Sums of squares for a spin-½ chain with XZ and YY terms

Each site n ∈ ℤ has a spin ½, with Pauli matrices Xₙ, Yₙ, Zₙ, and

H = Σₙ [−XₙZₙ₊₁ + 0.25 YₙYₙ₊₁].

Bound the ground-state energy per site, e, by writing H as a constant plus squares.

Bounds are rounded outwards (lower ones down, upper ones up), but values after ≈ are rounded to the nearest. Gaps come from the printed numbers, unless stated otherwise.

Term by term, e ≥ −1.25. Anticommuting terms do better, with a term shared among its translates where that helps: (−0.5X₁Z₂ − 0.5X₂Z₃)² = 0.5, which leaves 0.25Y₁Y₂, so e ≥ −√0.5 − 0.25 ≥ −0.958.

A square A†A has a nonnegative mean, and a Pauli string's lies in [−1, 1]. Write ≃ for equality once summed over translates.
A = 3X₂Z₃ + 2Y₂Y₃ + 2Z₁Z₃ has A†A = 17 + 12Z₁X₂ + 12Z₂X₃ ≃ 17 + 24Z₁X₂.
B = 10 − 7X₁Z₂ − 5X₂Z₃ + 3Y₂Y₃ has B†B = 183 − 140X₁Z₂ − 100X₂Z₃ + 60Y₂Y₃ − 30Z₂X₃ ≃ 183 − 240X₁Z₂ + 60Y₁Y₂ − 30Z₁X₂.
The summand of H is then ≃ (1/192) A†A + (1/240) B†B − 817/960, so e ≥ −817/960 ≈ −0.8510.

Matrix-product states of bond dimension χ give e ≤ −0.732 (χ = 2), −0.748 (χ = 4), −0.750 (χ = 8) and −0.751 (χ = 16 to 32). From its unrounded means, the best has ⟨A†A⟩ = 2.2 and ⟨B†B⟩ = 21.3. With their weights these contribute 0.011 + 0.089 = 0.100, which up to rounding is its excess over −817/960. The best product state found has −0.500, which puts the correlation energy at about 0.251. Gaps to −0.751 below are fractions of that.

A semidefinite program finds the best squares built from all strings, of limited length, in a window of sites, with leftover terms of H bounded by their size:

most factors | most sites spanned | window | strings | e ≥ | gap | time
1 | 1 | 4 | 13 | −1.25 | 199% | 0.01 s
1 | 1 | 12 | 37 | −1.25 | 199% | 0.01 s
2 | 2 | 4 | 40 | −0.844 | 37% | 0.01 s
2 | 2 | 10 | 112 | −0.790 | 16% | 0.04 s
2 | 3 | 6 | 100 | −0.796 | 18% | 0.04 s
3 | 3 | 4 | 112 | −0.844 | 37% | 0.03 s
3 | 3 | 6 | 208 | −0.790 | 16% | 0.1 s
2 | 3 | 10 | 184 | −0.782 | 12% | 0.2 s
3 | 3 | 8 | 304 | −0.773 | 8.8% | 0.5 s
3 | 3 | 12 | 496 | −0.764 | 5.2% | 4 s
3 | 4 | 6 | 397 | −0.790 | 16% | 0.4 s
4 | 4 | 6 | 640 | −0.790 | 16% | 2 s

So −0.764 ≤ e ≤ −0.751. The lower bound comes from the row (3, 3, 12), by a separate certificate that is not printed. The row (2, 3, 10) falls from −0.782 to −0.808 when the squares may not use Xₙ anywhere, −0.808 without Zₙ, −0.784 without Yₙ, −0.783 without YₙZₙ₊₁ and −0.783 without XₙYₙ₊₁. Dropping XₙXₙ₊₁, ZₙZₙ₊₁ or ZₙXₙ₊₁ alone widens its unrounded gap by under 2%. Other strings, which it uses no more than these, were not tested.

uncertified mean | best row's optimum | trial state
XₙZₙ₊₁ | 0.635 | 0.625
YₙYₙ₊₁ | −0.512 | −0.505
ZₙXₙ₊₁ | −0.616 | −0.618